Slowest relaxation of exchange of quanta between equally spaced levels

N particles react by
A + C ⇌ 2B, k = 1 forward, 2 back
A + D ⇌ B + C, k = 1 forward, 2 back
A + E ⇌ B + D, k = 1 forward, 2 back
A + E ⇌ 2C, k = 1 forward, 2 back
B + D ⇌ 2C, k = 1 forward, 1 back
B + E ⇌ C + D, k = 1 forward, 1 back
C + E ⇌ 2D, k = 1 forward, 1 back
at rates k·nn′/N, or k·n(n − 1)/N for like reactants. Bound the master equation's least nonzero decay rate Δ, over all compositions, as N → ∞.

All bounds are rounded outwards (lower ones down, upper ones up). The percentage width comes from the printed bounds.

Write dp/dt = −Hp/N. Detailed balance holds at A:B:C:D:E = 2:1:1:1:1, so H is similar to a sum of positive terms hᵢⱼ, one for each pair of particles. It conserves n(B) + 2n(C) + 3n(D) + 4n(E). Two particles: H = [[1,−4], [−1,4]] on AC,BB; H = [[1,−2], [−1,2]] on AD,BC; H = [[2,−2,−4], [−1,3,−2], [−1,−1,6]] on AE,BD,CC; H = [[1,−1], [−1,1]] on BE,CD; H = [[1,−2], [−1,2]] on CE,DD; and H = 0 on any other pair. So a pair term has norm 7.

Upper bounds. The fractions obey a′ = −ac − ad − 2ae + 2b² + 2bc + 2bd + 2c², b′ = 2ac + ad + ae − 4b² − 2bc − 3bd − be + c² + cd, c′ = −ac + ad + 2ae + 2b² − 2bc + 2bd + be − 6c² − cd − ce + d², d′ = −ad + ae + 2bc − 3bd + be + c² − cd + 2ce − 2d², e′ = −2ae + 2bd − be + 2c² + cd − ce + d². Near an equilibrium, linear observables are eigenfunctions up to an error of order 1/√N, so each nonzero eigenvalue x of the linearized dynamics is at least Δ. Among the species present, its matrix is minus the Jacobian. For absent species it is instead minus the rate matrix of one such particle in that background, which counts as lost when a reaction leaves two of them. A search for equilibria with low x gave these examples. By composition A:B:C:D:E,
1:0:0:0:0 has [[0,0,0,0,0], [0,0,0,0,0], [0,0,1,0,0], [0,0,0,1,0], [0,0,0,0,2]], x²(x − 1)²(x − 2) = 0, so Δ ≤ 1.
0:0:0:0:1 has [[2,0,0,0,0], [0,1,0,0,0], [0,0,1,0,0], [0,0,0,0,0], [0,0,0,0,0]], x²(x − 1)²(x − 2) = 0, so Δ ≤ 1.
1:3:18:108:648 has [[1422,−264,−77,−5,2], [−792,1032,−140,−10,2], [−1386,−840,979,−205,13], [−540,−360,−1230,460,−40], [1296,432,468,−240,23]]/778, so Δ ≤ 0.9142.
2:1:1:1:1 has [[4,−8,−4,0,4], [−4,14,−5,0,−1], [−2,−5,18,−5,−4], [0,0,−5,10,−5], [2,−1,−4,−5,6]]/6, x²(3x − 8)(3x² − 18x + 25) = 0, so Δ ≤ (9 − √6)/3 ≤ 2.184.
1:1:2:4:8 has [[22,−16,−9,−1,2], [−16,32,−8,0,0], [−18,−16,39,−9,−1], [−4,0,−18,22,−6], [16,0,−4,−12,5]]/16, x²(512x³ − 3840x² + 9222x − 6973) = 0, so Δ ≤ 1.548.

Lower bounds. H² sums products of pair terms that coincide (≥ 0), share one particle (T) or are disjoint (R ≥ 0). If T + tR ≥ κH for n particles and some fixed t, averaging over the n-subsets of N particles gives T + tR(n − 3)/(N − 3) ≥ κH(N − 2)/(n − 2). For large N the left side is at most H², so Δ ≥ κ/(n − 2). For n = 3, κ is the least generalized eigenvalue away from the zero mode. On the classes of connected states on which H acts, leaving out repeated spectra:
AAC,ABB: H = [[2,−4], [−2,4]], T = [[2,−4], [−2,4]], κ = 1
AAD,ABC,BBB: H = [[2,−2,0], [−2,3,−12], [0,−1,12]], T = [[2,−4,24], [−4,14,−120], [2,−10,96]], κ² − 9κ + 6 = 0, κ = (9 − √57)/2
AAE,ABD,ACC,BBC: H = [[4,−2,−4,0], [−2,4,−2,−4], [−2,−1,8,−4], [0,−1,−2,8]], T = [[8,−6,−16,24], [−6,10,6,−28], [−8,3,30,−40], [6,−7,−20,44]], (κ − 1)(5κ² − 42κ + 59) = 0, κ = 1
ABE,ACD,BBD,BCC: H = [[3,−1,−4,−4], [−1,3,−4,−4], [−1,−1,10,−2], [−1,−1,−2,10]], T = [[6,4,−28,−12], [4,8,−20,−28], [−7,−5,66,−18], [−3,−7,−18,58]], 12κ³ − 155κ² + 537κ − 266 = 0, κ = 0.5918
ACE,ADD,BBE,BCD,CCC: H = [[4,−2,−4,−2,−12], [−1,4,0,−2,0], [−1,0,6,−1,0], [−1,−2,−2,6,−6], [−1,0,0,−1,18]], T = [[18,−6,−16,6,−168], [−3,10,8,−12,24], [−4,4,18,−8,18], [3,−12,−16,29,−90], [−14,4,6,−15,216]], 39κ⁴ − 795κ³ + 4638κ² − 9837κ + 6643 = 0, κ = 1.342
ADE,BCE,BDD,CCD: H = [[3,−2,−4,−4], [−1,4,−2,−2], [−1,−1,8,−2], [−1,−1,−2,8]], T = [[6,0,−20,−4], [0,11,−10,−12], [−5,−5,42,−12], [−1,−6,−12,28]], 25κ³ − 260κ² + 806κ − 686 = 0, κ = 1.394
AEE,BDE,CCE,CDD: H = [[4,−2,−4,0], [−2,4,−2,−2], [−2,−1,8,−2], [0,−1,−2,4]], T = [[8,−6,−16,12], [−6,9,2,−8], [−8,1,30,−16], [6,−4,−16,12]], 5κ³ − 36κ² + 58κ − 13 = 0, κ = 0.2666
BEE,CDE,DDD: H = [[2,−1,0], [−2,2,−6], [0,−1,6]], T = [[2,−2,6], [−4,7,−30], [2,−5,24]], κ² − 5κ + 3 = 0, κ = (5 − √13)/2
So Δ ≥ 0.266.
For n = 4, t = 1, κ is the least generalized eigenvalue away from the zero mode. On the worst classes of connected states on which H acts, leaving out repeated spectra:
AAAC,AABB: H = [[3,−4], [−3,4]], T + R = [[6,−8], [−6,8]], κ = 2
AAAD,AABC,ABBB: H = [[3,−2,0], [−3,4,−12], [0,−2,12]], T + R = [[6,−8,24], [−12,30,−132], [6,−22,108]], κ² − 11κ + 14 = 0, κ = (11 − √65)/2
AAAE,AABD,AACC,ABBC,BBBB: H = [[6,−2,−4,0,0], [−3,5,−2,−4,0], [−3,−1,10,−4,0], [0,−2,−4,9,−24], [0,0,0,−1,24]], T + R = [[24,−12,−32,24,0], [−18,22,12,−36,96], [−24,6,68,−52,96], [18,−18,−52,92,−672], [0,2,4,−28,480]], (κ − 2)(3κ³ − 98κ² + 833κ − 1808) = 0, κ = 2
AEEE,BDEE,CCEE,CDDE,DDDD: H = [[6,−2,−4,0,0], [−3,5,−2,−2,0], [−3,−1,10,−2,0], [0,−2,−4,5,−12], [0,0,0,−1,12]], T + R = [[24,−12,−32,12,0], [−18,20,4,−12,24], [−24,2,68,−22,24], [18,−12,−44,36,−168], [0,2,4,−14,120]], 3κ⁴ − 68κ³ + 494κ² − 1260κ + 784 = 0, κ = 0.9048
BEEE,CDEE,DDDE: H = [[3,−1,0], [−3,3,−6], [0,−2,6]], T + R = [[6,−4,6], [−12,16,−36], [6,−12,30]], κ² − 7κ + 8 = 0, κ = (7 − √17)/2
So Δ ≥ 0.452.

Lower bounds on Δ as n grows. Knabe's version uses only the n-particle gap ε and the pair term's norm, and the other columns are κ/(n − 2):
n | largest matrix | gap ε of H ≥ | Knabe (ε − 7)/(n − 2) | t = 0 | t = 1 | t = 100 | seconds
3 | 5 | 2.763 | none | 0.266 | 0.266 | 0.266 | 0.07
4 | 8 | 3.55 | none | 0.424 | 0.452 | 0.517 | 0.1
5 | 12 | 4.354 | none | 0.510 | 0.549 | 0.618 | 0.1
7 | 24 | 6 | none | 0.606 | 0.650 | 0.701 | 0.2
10 | 55 | 8.535 | 0.191 | 0.680 | 0.719 | 0.749 | 0.5
15 | 150 | 12.82 | 0.447 | 0.741 | 0.769 | 0.784 | 2

So 0.784 ≤ Δ ≤ 0.9142, a width of 14% of the upper bound. A worst state (uncertified) at n = 15, t = 100 has mean composition 1:4:<1:10:85%, against 0.1:0.4:2.3:13.9:83.3% for the best equilibrium above.